Eleven strictly correlated electrons in a Gaussian dot

In the continuous plane, eleven electrons have a density ρ ∝ exp(−r²). Pairs at distance d repel with w = 1/d. V is the least mean repulsion of any plan, a joint distribution of the 11 positions with density ρ.

Bounds on V and on integrals are rounded outwards (lower ones down, upper ones up), and percentages come from the printed numbers unless stated otherwise. The tangent's constant term is rounded down.

For a closed-form bound, project each position stereographically to a unit vector X in three dimensions, with r = 0.71 on the equator. Then 1/d = cc′/|X − X′| for c² = 1.42/(0.5041 + r²). By its tangent in |X − X′|² near 1.5², 1/|X − X′| is at least 0.7037 + 0.2963 X·X′. The pair sums are squares of Σc and ΣcX less self-terms, and a mean square is at least the squared mean. With ∫ρc ≥ 12.12, ∫ρc² ≤ 14.35 and |∫ρcX| ≥ 0.64, this gives V ≥ ½[0.7037(12.12² − 14.35) + 0.2963(0.64² − 14.35)] ≥ 44.5.

Upper bounds. The mean number N(r) within r is 1, 2, … at r = 0.309, 0.448, 0.564, 0.672, 0.779, 0.888, 1.01, 1.14, 1.31, 1.55. Cut ρ into 2200 thin annuli of equal weight, deal them into 200 equally likely configurations, optimize each one's angles and rotate it at random. Placing electrons at N(r) = t, 1 + t, 2 + t, … for 0 < t < 1 gives V ≤ 49.557, the zigzag t, 2 − t, 2 + t, 4 − t, 4 + t, … gives 49.422, and annealing the deal gives 49.358 (7 s).

Lower bounds. Suppose w ≥ g = u(r) + u(r′) + Σ_{l≤L} K_l(r, r′) cos lθ at all radii and mutual angles θ, where each kernel K_l is positive semidefinite. Summed over all pairs and self-pairs, its term is a sum of squared multipole moments, which average at least those of ρ (zero for l > 0). So V ≥ 10∫ρu + ½∬ρρK₀ − ½Σ∫ρK_l(r, r). A semidefinite program finds g in 20 radial splines, and interval arithmetic checks it everywhere, lowering it slightly where needed. Gaps to the best plan are relative to its repulsion:
L | unknowns | V ≥ | gap | time | g at r = r′ = 0.83
0 | 210 | 35.761 | 28% | 4 s | 0.602
1 | 420 | 44.965 | 8.9% | 9 s | 0.846 + 0.343 cos θ
2 | 630 | 47.962 | 2.8% | 9 s | 0.987 + 0.545 cos θ + 0.161 cos 2θ
3 | 840 | 48.985 | 0.76% | 10 s | 1.073 + 0.673 cos θ + 0.253 cos 2θ + 0.078 cos 3θ
4 | 1050 | 49.272 | 0.17% | 12 s | 1.126 + 0.755 cos θ + 0.321 cos 2θ + 0.123 cos 3θ + 0.034 cos 4θ
6 | 1470 | 49.314 | 0.089% | 20 s | 1.150 + 0.793 cos θ + 0.352 cos 2θ + 0.147 cos 3θ + 0.051 cos 4θ + 0.011 cos 5θ
8 | 1890 | 49.315 | 0.087% | 26 s | 1.150 + 0.793 cos θ + 0.352 cos 2θ + 0.148 cos 3θ + 0.051 cos 4θ + 0.011 cos 5θ
Terms of g under 0.0005 in size are left out.

So 49.315 ≤ V ≤ 49.358. What follows is uncertified. In the best plan, multipole fluctuations account for 9% of the unrounded gap (l = 0), 18% (l = 1), 3% (l = 2), 3% (l = 3), 4% (l = 4) and 3% (l = 5). The rest is any other l, w − g on the plan's pairs, and discretization.

The bound's derivative approximates the Kantorovich potential v = δV/δρ; a trap −v would balance the repulsion. The last three columns are averages over the best plan, for an electron at r and for the count within r:
r | N(r) | ρ | v − v(2) | r² × outward force | distance to nearest neighbour | count's variance
0.14 | 0.21 | 3.4 | 8.70 | 0.04 | 0.58 | 0.17
0.24 | 0.62 | 3.3 | 8.45 | 0.18 | 0.58 | 0.24
0.41 | 1.70 | 3.0 | 7.75 | 0.85 | 0.58 | 0.30
0.54 | 2.78 | 2.6 | 7.03 | 1.73 | 0.59 | 0.24
0.66 | 3.88 | 2.3 | 6.29 | 2.80 | 0.60 | 0.56
0.77 | 4.92 | 1.9 | 5.57 | 3.93 | 0.62 | 0.82
0.89 | 6.02 | 1.6 | 4.78 | 5.14 | 0.69 | 0.02
1 | 6.95 | 1.3 | 4.09 | 6.23 | 0.74 | 0.70
1.2 | 8.39 | 0.83 | 2.94 | 7.56 | 0.80 | 0.64
1.4 | 9.45 | 0.49 | 1.98 | 8.52 | 0.91 | 0.32
1.7 | 10.39 | 0.19 | 0.848 | 9.30 | 1.1 | 0.24
2 | 10.80 | 0.064 | 0 | 9.80 | 1.4 | 0.16

How closely the rounded series for g follow w at r = r′ = 0.83 (rounded and not yet lowered, they can slightly exceed it):
θ | w | L = 1 | L = 2 | L = 4 | L = 8
15° | 4.615 | 1.177 | 1.653 | 2.237 | 2.354
30° | 2.328 | 1.143 | 1.539 | 1.923 | 1.978
45° | 1.574 | 1.089 | 1.372 | 1.539 | 1.547
60° | 1.205 | 1.018 | 1.179 | 1.203 | 1.203
75° | 0.990 | 0.935 | 0.989 | 0.973 | 0.982
90° | 0.852 | 0.846 | 0.826 | 0.839 | 0.849
105° | 0.759 | 0.757 | 0.707 | 0.757 | 0.759
120° | 0.696 | 0.675 | 0.634 | 0.694 | 0.695
150° | 0.624 | 0.549 | 0.596 | 0.616 | 0.623
180° | 0.602 | 0.503 | 0.603 | 0.603 | 0.601

Each program's dual is a relaxed pair distribution. In any plan 11 + 2⟨Σ_{i<j} cos lθ⟩ is a mean square, but these distributions need to keep it nonnegative only for l ≤ L:
l | L = 1 | L = 2 | L = 4 | L = 8 | plan
1 | 0.3 | 0.1 | 0.3 | 0.3 | 0.4
2 | −92 | 1.8 | 0.5 | 0.5 | 0.4
3 | 39 | −82 | 3 | 1.6 | 1.4
4 | 102 | 48 | 7 | 9 | 8
5 | −31 | 16 | −27 | 1.5 | 2.4
6 | −61 | 77 | 60 | 14 | 10

Some of the plan's configurations, as radii and angles from the outermost, with their repulsion before rounding:
1.5 at 0°, 1.4 at 80°, 1.2 at 285°, 1.2 at 152°, 1.1 at 218°, 0.70 at 38°, 0.65 at 330°, 0.61 at 108°, 0.52 at 259°, 0.50 at 181°, 0.097 at 28°: repulsion 49.5
1.7 at 0°, 1.4 at 85°, 1.3 at 277°, 1.1 at 151°, 1.0 at 213°, 0.75 at 36°, 0.74 at 328°, 0.57 at 101°, 0.53 at 262°, 0.41 at 180°, 0.17 at 7°: repulsion 49.2
1.8 at 0°, 1.6 at 96°, 1.2 at 282°, 1.1 at 162°, 0.96 at 222°, 0.83 at 44°, 0.72 at 336°, 0.63 at 107°, 0.46 at 271°, 0.39 at 180°, 0.22 at 30°: repulsion 48.9
2.2 at 0°, 1.3 at 178°, 1.1 at 68°, 1.0 at 273°, 0.93 at 123°, 0.84 at 324°, 0.78 at 225°, 0.70 at 17°, 0.43 at 170°, 0.37 at 78°, 0.26 at 289°: repulsion 49.4
1.8 at 0°, 1.5 at 166°, 1.1 at 263°, 0.98 at 56°, 0.94 at 112°, 0.85 at 313°, 0.83 at 214°, 0.60 at 4°, 0.51 at 163°, 0.31 at 78°, 0.29 at 267°: repulsion 49.5